Density-matrix bounds for lithioacetylene (LiCCH) as the C1–C2 bond stretches, (6e, 9o)

The model geometry is linear, with these bond lengths in Å: C1–C2 1.23; Li–C2 1.89; C1–H 1.08. From there C1–C2 is set to r = 1, 1.23, 1.5, 1.8, 2.1, 2.5 and 3.1 Å, the pieces moving rigidly. At each point H is the Coulomb Hamiltonian of 6 electrons in the 9 natural orbitals of a ¹A₁ CASSCF/cc-pVDZ solution, with 5 inner orbitals (5 a₁) kept full. This finite model is defined by its integrals in double precision, and its lower bounds say nothing about the continuum.

Orbitals at 1.23 Å (C2v labels; main atomic weights; outer means beyond the valence shells):
1 (a₁): σ(C1–C2); C2 2p 45%, C1 2p 30%
2 (b₁), 3 (b₂): π(C1–C2); C1 2p 52%, C2 2p 47%
4 (b₁), 5 (b₂): π*(C1–C2); C2 2p 52%, C1 2p 48%
6 (a₁): σ*(C1–C2); C1 2s 41%, C2 2p 24%, C2 2s 19%
7 (a₁): outer σ
8 (b₁), 9 (b₂): outer π

E(r) is H's lowest singlet eigenvalue, in millihartree (mEh) from −83.699 hartree. The correlation energy will mean its depth below the restricted Hartree–Fock solution of H that is reached from Φ, the closed-shell determinant of these orbitals with most weight in that state. How do the lower bounds hold up along this path, and do MP2 or coupled cluster fall below them?

Energy bounds are rounded outwards (lower ones down, upper ones up), and MP2, CCSD and CCSD(T) energies towards E. The bounds' gaps, and the percentages that follow, come from the printed numbers.

⟨H⟩ is linear in the one- and two-electron density matrices (the moments), so its minimum under conditions that every state obeys is a lower bound, here certified in interval arithmetic. The minimizing moments are called the optimum. With annihilators a, occupations n = a†a and their total N, ⟨B†B⟩ ≥ 0 for any linear combination B of monomials aa (D), a†a† (Q) or a†a (G). For aaa (T1) or a†aa (T2), the three-electron terms cancel in ⟨B†B + BB†⟩ ≥ 0. The moments are spin-invariant, and obey the sum rules ⟨X(N − 6)⟩ = ⟨XS_z⟩ = 0 for X = 1 or a†a.

Full CI gives the trial state Ψ (¹A₁), which is numerically exact, so the gaps below are the lower bounds' own slack.
r | natural occupations | weight of Φ | correlation energy | E ≤
1 Å | 1.98 1.96 1.96 0.03 0.03 0.01 0.01 0.01 0.01 | 0.95 | 101 | 42.343
1.23 Å | 1.97 1.94 1.94 0.05 0.05 0.02 0.01 0.01 0.01 | 0.93 | 127 | −127.350
1.5 Å | 1.96 1.88 1.88 0.11 0.11 0.04 0.01 0.01 0.01 | 0.87 | 164 | −63.429
1.8 Å | 1.92 1.75 1.75 0.24 0.24 0.08 0.01 0.01 0.01 | 0.74 | 213 | 55.96
2.1 Å | 1.84 1.50 1.50 0.49 0.49 0.16 0.01 0.01 0.01 | 0.51 | 232 | 139.47
2.5 Å | 1.64 1.23 1.23 0.77 0.77 0.36 0.01 0.01 0.00 | 0.26 | 259 | 195.24
3.1 Å | 1.29 1.06 1.06 0.93 0.93 0.71 0.00 0.00 0.00 | 0.12 | 299 | 220.399

Lower bounds, with each gap as a share of the correlation energy:
r | DQ | DQG | DQG+T1 | DQG+T1+T2
1 Å | −380 (418%) | 34.24 (8.0%) | 36.93 (5.4%) | 42.017 (0.32%)
1.23 Å | −687 (441%) | −138.09 (8.5%) | −134.94 (6.0%) | −128.025 (0.53%)
1.5 Å | −836 (471%) | −77.55 (8.6%) | −73.74 (6.3%) | −64.864 (0.88%)
1.8 Å | −990 (491%) | 37.84 (8.5%) | 42.02 (6.5%) | 53.35 (1.2%)
2.1 Å | −1177 (567%) | 121.93 (7.6%) | 126.16 (5.7%) | 136.19 (1.4%)
2.5 Å | −1387 (611%) | 179.50 (6.1%) | 185.94 (3.6%) | 192.94 (0.89%)
3.1 Å | −1607 (611%) | 211.98 (2.8%) | 216.84 (1.2%) | 219.334 (0.36%)
mean seconds | 0.1 | 0.3 | 0.5 | 3.7

Next is the DQG optimum, uncertified. An eigenvalue is the least value of a condition's mean square over B with coefficients of norm 1 (– if above −10⁻⁵).
r | DQG gap | largest difference from Ψ's occupations | T1 eigenvalue | T2 eigenvalue | gap closed by T1
1 Å | 8.103 | 0.0048 | −0.0034 | −0.0045 | 33%
1.23 Å | 10.74 | 0.0087 | −0.0076 | −0.011 | 29%
1.5 Å | 14.121 | 0.019 | −0.0086 | −0.012 | 27%
1.8 Å | 18.12 | 0.013 | −0.014 | −0.022 | 23%
2.1 Å | 17.54 | 0.014 | −0.016 | −0.027 | 24%
2.5 Å | 15.74 | 0.068 | −0.048 | −0.063 | 41%
3.1 Å | 8.419 | 0.092 | −0.054 | −0.090 | 58%

At 1.23 Å, Ψ has the leading weights |222000000⟩ 0.926, |211110000⟩ 0.018, |202200000⟩ 0.014 (digits are occupations of that point's natural orbitals, in order). The DQG optimum violates T2, for example on orbitals 2, 3 [π(C1–C2)] and 4, 5 [π*(C1–C2)]. Take B₁ = a†₃↓a₃↑a₂↑ and B₂ = a†₄↓a₅↑a₃↑ (braces are anticommutators).
rounded mean of | Ψ | DQG
{B₁†, B₁} = n₂↑n₃↑(1−n₃↓) + (1−n₂↑)(1−n₃↑)n₃↓ = n₃↓ + n₂↑n₃↑ − n₂↑n₃↓ − n₃↑n₃↓ | 0.0100 | 0.0099
{B₂†, B₂} = n₃↑(1−n₄↓)n₅↑ + (1−n₃↑)n₄↓(1−n₅↑) | 0.0010 | 0.0008
{B₁†, B₂} = −[n₃↑ + (1−n₃↑)]a†₂↑a†₄↓a₅↑a₃↓ = −a†₂↑a†₄↓a₅↑a₃↓ | 0.0014 | 0.0070
In the last column the cross term's size exceeds the Cauchy–Schwarz limit √(0.0099×0.0008) = 0.0028. For B = B₁ − 2B₂, ⟨B†B + BB†⟩ = 0.0099 + 4×0.0008 − 4×0.0070 = −0.0149, against 0.0084 in Ψ. Alone, this 2×2 block gives E ≥ −138.05, closing 0.4% of the gap.

That optimum also violates T1, for example on orbitals 2, 3 [π(C1–C2)] and 4, 5 [π*(C1–C2)]. Take B₁ = a₅↓a₃↑a₂↑ and B₂ = a₄↑a₂↓a₂↑.
rounded mean of | Ψ | DQG
{B₁†, B₁} = n₂↑n₃↑n₅↓ + (1−n₂↑)(1−n₃↑)(1−n₅↓) = 1 − n₂↑ − n₃↑ − n₅↓ + n₂↑n₃↑ + n₂↑n₅↓ + n₃↑n₅↓ | 0.0080 | 0.0097
{B₂†, B₂} = n₂↑n₂↓n₄↑ + (1−n₂↑)(1−n₂↓)(1−n₄↑) | 0.0023 | 0.0023
{B₁†, B₂} = [n₂↑ + (1−n₂↑)]a†₃↑a†₅↓a₄↑a₂↓ = a†₃↑a†₅↓a₄↑a₂↓ | −0.0014 | −0.0070
In the last column the cross term's size exceeds the Cauchy–Schwarz limit √(0.0097×0.0023) = 0.0047. For B = B₁ + 2B₂, ⟨B†B + BB†⟩ = 0.0097 + 4×0.0023 − 4×0.0070 = −0.0091, against 0.0116 in Ψ. Alone, this 2×2 block gains next to nothing.

At 1.8 Å, where the DQG gap is largest in mEh, Ψ has the leading weights |222000000⟩ 0.741, |202200000⟩ 0.061, |220020000⟩ 0.061. The DQG optimum violates T1, for example on orbitals 1 [σ(C1–C2)], 2, 3 [π(C1–C2)], 4, 5 [π*(C1–C2)] and 6 [σ*(C1–C2)]. Take B₁ = a₅↓a₃↑a₂↑, B₂ = a₆↓a₂↑a₁↑ and B₃ = a₄↑a₂↓a₂↑.
rounded mean of | Ψ | DQG
{B₁†, B₁} = n₂↑n₃↑n₅↓ + (1−n₂↑)(1−n₃↑)(1−n₅↓) = 1 − n₂↑ − n₃↑ − n₅↓ + n₂↑n₃↑ + n₂↑n₅↓ + n₃↑n₅↓ | 0.010 | 0.011
{B₂†, B₂} = n₁↑n₂↑n₆↓ + (1−n₁↑)(1−n₂↑)(1−n₆↓) | 0.011 | 0.006
{B₃†, B₃} = n₂↑n₂↓n₄↑ + (1−n₂↑)(1−n₂↓)(1−n₄↑) | 0.003 | 0.003
{B₁†, B₂} = −[n₂↑ + (1−n₂↑)]a†₃↑a†₅↓a₆↓a₁↑ = −a†₃↑a†₅↓a₆↓a₁↑ | −0.004 | −0.009
{B₁†, B₃} = [n₂↑ + (1−n₂↑)]a†₃↑a†₅↓a₄↑a₂↓ = a†₃↑a†₅↓a₄↑a₂↓ | 0.001 | 0.008
{B₂†, B₃} = −[n₂↑ + (1−n₂↑)]a†₁↑a†₆↓a₄↑a₂↓ = −a†₁↑a†₆↓a₄↑a₂↓ | 0.001 | 0.004
For B = B₁ + B₂ − B₃, the last column gives ⟨B†B + BB†⟩ = 0.011 + 0.006 + 0.003 − 2×0.009 − 2×0.008 − 2×0.004 = −0.022, against 0.012 in Ψ. Alone, this 3×3 block gives E ≥ 38.26, closing 2.3% of the gap.

That optimum also violates T2, for example on orbitals 1 [σ(C1–C2)], 3 [π(C1–C2)], 4, 5 [π*(C1–C2)] and 6 [σ*(C1–C2)]. Take B₁ = a†₄↓a₅↑a₃↑ and B₂ = a†₄↓a₆↑a₁↑.
rounded mean of | Ψ | DQG
{B₁†, B₁} = n₃↑(1−n₄↓)n₅↑ + (1−n₃↑)n₄↓(1−n₅↑) = n₄↓ − n₃↑n₄↓ + n₃↑n₅↑ − n₄↓n₅↑ | 0.0060 | 0.0051
{B₂†, B₂} = n₁↑(1−n₄↓)n₆↑ + (1−n₁↑)n₄↓(1−n₆↑) | 0.0062 | −0.0008
{B₁†, B₂} = [(1−n₄↓) + n₄↓]a†₃↑a†₅↑a₆↑a₁↑ = a†₃↑a†₅↑a₆↑a₁↑ | 0.0028 | 0.0053
The last column's −0.0008 for B₂ is already impossible, and the cross term makes it worse. For B = B₁ − B₂, ⟨B†B + BB†⟩ = 0.0051 − 0.0008 − 2×0.0053 = −0.0063, against 0.0066 in Ψ. Alone, this 2×2 block gives E ≥ 37.99, closing 0.8% of the gap.

At 3.1 Å, Ψ has the leading weights |211110000⟩ 0.121, |222000000⟩ 0.115, |202200000⟩ 0.092. The DQG optimum violates T1, for example on orbitals 1 [σ(C1–C2)], 2 [π(C1–C2)], 4 [π*(C1–C2)] and 6 [σ*(C1–C2)]. Take B₁ = a₄↑a₁↓a₁↑, B₂ = a₆↑a₂↓a₁↑ and B₃ = a₆↓a₂↑a₁↑.
rounded mean of | Ψ | DQG
{B₁†, B₁} = n₁↑n₁↓n₄↑ + (1−n₁↑)(1−n₁↓)(1−n₄↑) = 1 − n₁↑ − n₁↓ − n₄↑ + n₁↑n₁↓ + n₁↑n₄↑ + n₁↓n₄↑ | 0.335 | 0.402
{B₂†, B₂} = n₁↑n₂↓n₆↑ + (1−n₁↑)(1−n₂↓)(1−n₆↑) | 0.148 | 0.067
{B₃†, B₃} = n₁↑n₂↑n₆↓ + (1−n₁↑)(1−n₂↑)(1−n₆↓) | 0.048 | 0.001
{B₁†, B₂} = [n₁↑ + (1−n₁↑)]a†₁↓a†₄↑a₆↑a₂↓ = a†₁↓a†₄↑a₆↑a₂↓ | −0.206 | −0.172
{B₁†, B₃} = [n₁↑ + (1−n₁↑)]a†₁↓a†₄↑a₆↓a₂↑ = a†₁↓a†₄↑a₆↓a₂↑ | 0.099 | 0.038
{B₂†, B₃} = [n₁↑ + (1−n₁↑)]a†₂↓a†₆↑a₆↓a₂↑ = a†₂↓a†₆↑a₆↓a₂↑ | −0.046 | 0.013
For B = B₁ + 2B₂ − 2B₃, the last column gives ⟨B†B + BB†⟩ = 0.402 + 4×0.067 + 4×0.001 − 4×0.172 − 4×0.038 − 8×0.013 = −0.270, against 0.267 in Ψ. Alone, this 3×3 block, the better of two tried, gives E ≥ 212.04, closing 0.7% of the gap.

MP2, CCSD (iterated from the CISD amplitudes) and CCSD(T) are floating-point values for the same H, on the restricted Hartree–Fock solution that Φ relaxes to. A value below a lower bound is marked with the first rung that shows it. Unmarked values lie above E.
r | HOMO–LUMO gap (hartree) | MP2 | CCSD | CCSD(T)
1 Å | 0.97 | 51.8 | 43.34 | 42.74
1.23 Å | 0.72 | −118.8 | −125.53 | −126.32
1.5 Å | 0.53 | −60.9 | −59.1 | −60.8
1.8 Å | 0.41 | 108.6 | 66.2 | 50.1 < DQG+T1+T2
2.1 Å | 0.36 | 295.3 | 157.3 | 46.1 < DQG
2.5 Å | 0.27 | 382.4 | 246.7 | 61.9 < DQG
3.1 Å | 0.18 | 413.6 | 293.8 | 245.5
CCSD(T) is below this H's exact energy at 1.8 Å, 2.1 Å and 2.5 Å, at 2.5 Å by at least 192.94 − 61.9 = 131.04 mEh (51% of the correlation energy).

One point's lower bound and another's upper bound enclose E(3.1 Å) − E(1.23 Å), which the trial energies put at 347.749.
conditions | at least | at most | width over that
DQG | 211.98 − (−127.350) = 339.33 | 220.399 − (−138.09) = 358.489 | 5.5%
DQG+T1 | 216.84 − (−127.350) = 344.19 | 220.399 − (−134.94) = 355.339 | 3.2%
DQG+T1+T2 | 219.334 − (−127.350) = 346.684 | 220.399 − (−128.025) = 348.424 | 0.50%
DQG proves that 1.23 Å is the lowest of these points in this orbital space, whereas DQ cannot rule out 1 Å, 1.5 Å, 1.8 Å, 2.1 Å, 2.5 Å or 3.1 Å.